The three lowest ³S levels of Be²⁺, with all forces screened at κ = 0.03

Two electrons move in continuous space around a fixed nucleus of charge 4. In atomic units,
H = p₁²/2 + p₂²/2 − 4exp(−0.03r₁)/r₁ − 4exp(−0.03r₂)/r₂ + exp(−0.03r₁₂)/r₁₂.
The ³S sector has L = 0, even parity and antisymmetry in the positions of 1 and 2. Its continuum starts at E∞, the screened 1s energy of Be³⁺. Enclose its lowest levels E₁ ≤ E₂ ≤ E₃, relative to the binding energies Bₖ = E∞ − Eₖ, taking the bound on E₄ from a homotopy.

Bounds and the final ranges are rounded outwards (lower ends down, upper ends up), but Ritz values along the path to the nearest. Gaps, shortfalls and margins come from the printed numbers, unless stated otherwise.

The start. Dropping exp(−0.03r₁₂)/r₁₂ leaves H(0), two electrons in −4exp(−0.03r)/r. Counting nodes in interval arithmetic gives −7.880671660 ≤ E∞ ≤ −7.880671659. Every other orbital lies above −1.9, and twice that exceeds E∞, so below E∞ one electron stays in 1s. Screening raises a level by between 0 and 0.12:
orbital | Coulomb | screened ≥ | Coulomb + 0.12
2s | −2.000000 | −1.882661 | −1.880000
3s | −0.888889 | −0.774751 | −0.768889
4s | −0.500000 | −0.390156 | −0.380000
5s | −0.320000 | −0.215368 | −0.200000
6s | −0.222222 | −0.123584 | −0.102222
7s | −0.163265 | −0.071227 | −0.043265
8s | −0.125000 | −0.040001 | −0.005000
Adding E∞, the lowest ³S levels of H(0) are at least −9.7634 (1s2s), −8.6555 (1s3s), −8.2709 (1s4s), −8.0961 (1s5s), −8.0043 (1s6s), −7.9519 (1s7s) and −7.9207 (1s8s).

The homotopy. H(t) = H(0) + t exp(−0.03r₁₂)/r₁₂ increases with t, so a lower bound on a level holds for all later t. Each step picks a t at which level j is still under the known bound ρ on level j + 1, and bounds level j by Temple's inequality, Eⱼ ≥ ⟨H⟩ − σ²/(ρ − ⟨H⟩), for a function of 93 terms with variance σ². It starts from H(0)'s level 6, and rounds each bound down:
t | known | ⟨H(t)⟩ | σ² | new
0.77 | E₆ ≥ −7.9519 | −7.95366 | 2.83e-6 | E₅ ≥ −7.9553
1 | E₅ ≥ −7.9553 | −7.99461 | 6.90e-6 | E₄ ≥ −7.9948
So the index falls from 6 to 4, and that level's Ritz value at t = 1 is −7.9946.

The lowest Ritz values along the path, in the homotopy's space of 93 terms:
t | E₁ | E₂ | E₃ | E₄ | E₅
0 | −9.7633 | −8.6554 | −8.2708 | −8.0960 | −8.0042
0.25 | −9.5858 | −8.5711 | −8.2242 | −8.0679 | −7.9864
0.5 | −9.4143 | −8.4909 | −8.1802 | −8.0416 | −7.9699
0.75 | −9.2490 | −8.4148 | −8.1390 | −8.0171 | −7.9548
1 | −9.0901 | −8.3430 | −8.1005 | −7.9946 | −7.9411

Temple and Lehmann. Take the bound on E₄ as ρ = −7.9948. No level lies between E₃ and ρ, so (H − E₃)(H + 7.9948) ≥ 0. Any ψ with ⟨H⟩ < −7.9948 and variance σ² then gives E₃ ≥ ⟨H⟩ − σ²/(−7.9948 − ⟨H⟩). Temple's bound uses the third Rayleigh–Ritz function, and Lehmann's the function that maximizes the right-hand side, among
ψ = P(Ω) exp(−4r₁ − 0.58r₂) + P(Ω − 2) exp(−6r₁ − 6r₂) − (1 ↔ 2),
where each P(n) is any polynomial of degree n in r₁, r₂, r₁₂ (absent for n < 0). The table gives the Ritz upper bound, that function's variance, the two lower bounds, and the gap from Lehmann to Ritz.
Ω | terms | Ritz | σ² | Temple | Lehmann | gap/B₃ | seconds
1 | 4 | −0.09 | 28.2 | – | – | – | 0.05
2 | 10 | −8.0185 | 2.46 | −112 | −8.29 | 1.2 | 0.07
3 | 21 | −8.0823 | 0.314 | −11.7 | −8.109 | 0.12 | 0.2
4 | 38 | −8.0967 | 0.108 | −9.2 | −8.1014 | 0.021 | 0.4
5 | 63 | −8.1000 | 0.0208 | −8.30 | −8.1012 | 0.0055 | 1
6 | 97 | −8.10045 | 0.00261 | −8.126 | −8.10082 | 0.0017 | 2
7 | 142 | −8.100491 | 2.74e-4 | −8.1031 | −8.100562 | 3.2e-4 | 5
8 | 199 | −8.100494 | 2.80e-5 | −8.10076 | −8.100505 | 5.0e-5 | 10
Up to Ω = 1 the Ritz value exceeds −7.9948, so no lower bound is given. At Ω = 3, by the unrounded values, Lehmann gives up about 0.0090 in ⟨H⟩ to cut σ² from 0.314 to 0.00276. Interval arithmetic certifies −8.100505 ≤ E₃ ≤ −8.100494, and the upper bound gives the scale B₃ ≈ 0.2198.

A certificate of 10 terms:
ψ = (1 − 3.167r₂ − 0.05271r₁₂ + 2.572r₂² + 0.02216r₁₂² − 0.7036r₂³ − 0.003595r₁₂³ + 0.05791r₂⁴ + 0.0002587r₂r₁₂³) exp(−4r₁ − 0.58r₂) + (−0.3004r₂) exp(−6r₁ − 6r₂) − (1 ↔ 2)
has ⟨H⟩ ≈ −8.02340 and σ² ≈ 0.002237. Subtracting 0.002237/0.0286 gives E₃ ≥ −8.1017, which is 0.0055 B₃ short of the upper bound. Refitting without each term in turn, with unrounded coefficients, multiplies the shortfall by 3.6, 3.0, 1.3, 3.5, 1.3, 4.9, 1.3, 7.5, 1.2, 1.1.

Uncertified moments of three trial functions for E₃, where a cusp is the mean logarithmic slope of ψ at contact:
function | Ritz, Ω = 3 | Lehmann, Ω = 3 | Ritz, Ω = 8
⟨r₁⟩ = ⟨r₂⟩ | 4.805 | 5.313 | 3.981
⟨r₁₂⟩ | 9.245 | 10.26 | 7.599
⟨1/r₁₂⟩ | 0.1483 | 0.1090 | 0.1753
cusp in r₁ (Kato's value: −4) | −3.975 | −4.000 | −4.000

Level 2. The lower bound on E₃, rounded down, now serves as ρ = −8.101, with
ψ = P(Ω) exp(−4r₁ − 1.3r₂) + P(Ω − 2) exp(−6r₁ − 6r₂) − (1 ↔ 2).
Ω | terms | Ritz | σ² | Temple | Lehmann | gap/B₂ | seconds
1 | 4 | −7.24 | 21.9 | – | – | – | 0.05
2 | 10 | −8.31 | 0.222 | −9.4 | −8.47 | 0.35 | 0.08
3 | 21 | −8.3414 | 0.0221 | −8.434 | −8.3451 | 0.0080 | 0.3
4 | 38 | −8.34290 | 0.00187 | −8.3507 | −8.34313 | 5.0e-4 | 0.5
5 | 63 | −8.342959 | 4.42e-5 | −8.34315 | −8.342979 | 4.3e-5 | 1
6 | 97 | −8.3429606 | 5.72e-6 | −8.342985 | −8.3429647 | 8.9e-6 | 3
7 | 142 | −8.34296066 | 3.53e-7 | −8.3429622 | −8.34296112 | 1.0e-6 | 5
Up to Ω = 1 the Ritz value exceeds −8.101, so no lower bound is given. At Ω = 2, by the unrounded values, Lehmann gives up about 0.0098 in ⟨H⟩ to cut σ² from 0.222 to 0.0322. So −8.34296112 ≤ E₂ ≤ −8.34296066, and the upper bound gives the scale B₂ ≈ 0.4623.

A certificate of 9 terms:
ψ = (1 − 2.65r₂ − 0.103r₁₂ + 0.838r₂² + 0.0667r₁r₂ − 0.0885r₁r₁₂ + 0.0256r₁₂² + 0.00781r₁r₁₂² + 0.0531r₂⁴) exp(−4r₁ − 1.3r₂) − (1 ↔ 2)
has ⟨H⟩ ≈ −8.34268 and σ² ≈ 9.87e-4. Subtracting 9.87e-4/0.24168 gives E₂ ≥ −8.3468, which is 0.0083 B₂ short of the upper bound. Refitted without each term in turn, the shortfall grows by factors of 19, 22, 4.8, 9.5, 1.6, 1.7, 2.7, 1.3, 31.

Where the slack in E₂ is. By quadrature, each range of the larger distance holds these shares of the Ritz function's probability and variance:
max(r₁, r₂) | probability at Ω = 6 | σ² at Ω = 2 | σ² at Ω = 6
below 0.1 | < 0.1% | 1.6% | 14.9%
0.1 to 0.7 | 0.6% | 48.9% | 42.0%
0.7 to 4 | 44.6% | 44.8% | 36.8%
4 to 10 | 54.8% | 4.7% | 6.1%
above 10 | < 0.1% | < 0.1% | 0.2%

Level 1. The lower bound on E₂, rounded down, now serves as ρ = −8.343, with
ψ = P(Ω) exp(−4r₁ − 2r₂) + P(Ω − 2) exp(−6r₁ − 6r₂) − (1 ↔ 2).
Ω | terms | Ritz | σ² | Temple | Lehmann | gap/B₁ | seconds
0 | 1 | −8.0 | 24.8 | – | – | – | 0.03
1 | 4 | −9.06 | 0.402 | −9.63 | −9.17 | 0.091 | 0.04
2 | 10 | −9.0893 | 0.0183 | −9.114 | −9.0918 | 0.0021 | 0.04
3 | 21 | −9.09011 | 0.00106 | −9.0916 | −9.09023 | 9.9e-5 | 0.2
4 | 38 | −9.0901318 | 1.93e-5 | −9.090158 | −9.090147 | 1.3e-5 | 0.4
6 | 97 | −9.09013206 | 1.05e-6 | −9.0901335 | −9.09013269 | 5.2e-7 | 2
Up to Ω = 0 the Ritz value exceeds −8.343, so no lower bound is given. At Ω = 2, by the unrounded values, Lehmann gives up about 0.0020 in ⟨H⟩ to cut σ² from 0.0183 to 0.00326. So −9.09013269 ≤ E₁ ≤ −9.09013206, and the upper bound gives the scale B₁ ≈ 1.209.

A certificate of 8 terms:
ψ = (r₁₂ + 13r₂² − 1.8r₁r₂ − 2.6r₁² + 1.8r₁r₁₂ − 2.7r₂³ + r₁²r₂ + 0.76r₂⁴) exp(−4r₁ − 2r₂) − (1 ↔ 2)
has ⟨H⟩ ≈ −9.08951 and σ² ≈ 0.00172. Subtracting 0.00172/0.74651 gives E₁ ≥ −9.0919, which is 0.0015 B₁ short of the upper bound. Refitted without each term in turn, the shortfall grows by factors of 15, 62, 5.2, 2.8, 5.2, 3.4, 1.6, 2.3.

What mattered for E₁. With the space at Ω = 4 restricted in one way at a time, the unrounded bounds lie this far from the unrounded Ritz value at Ω = 6, in units of B₁:
restriction | terms | Ritz above | Lehmann below
full space | 38 | 1.7e-7 | 1.2e-5
without exp(−6r₁ − 6r₂) | 35 | 2.2e-7 | 1.7e-5
no r₁₂ in P | 17 | 0.0013 | 0.020
even powers of r₁₂ in P | 24 | 8.4e-5 | 0.0046
P linear in r₁₂ | 28 | 1.6e-5 | 6.9e-4
P quadratic in r₁₂ | 34 | 6.1e-7 | 4.8e-5

What the starting level buys:
start at t = 0 | steps in t | E₄ ≥ | margin over E₃'s upper bound, in B₃
E₄ ≥ −8.0961 | none | −8.0961 | 0.020
E₅ ≥ −8.0043 | 0.86 | −8.0093 | 0.41
E₆ ≥ −7.9519 | 0.77, 1 | −7.9948 | 0.48
E₇ ≥ −7.9207 | 0.705, 1, 1 | −7.9948 | 0.48

What follows. One unit of energy is about 27.211 eV, and the approximate values come from the lower ends. The last 2 columns show how far each lower bound falls short of the best upper one, divided by that level's scale.
k | Bₖ | ≈ Bₖ in eV | H(0) | Lehmann
1 | 1.20946040 to 1.20946104 | 32.9 | 0.56 | 5.2e-7
2 | 0.46228900 to 0.46228947 | 12.6 | 0.68 | 1.0e-6
3 | 0.219822 to 0.219834 | 5.98 | 0.78 | 5.0e-5
The fourth ³S level is bound by at most 0.12.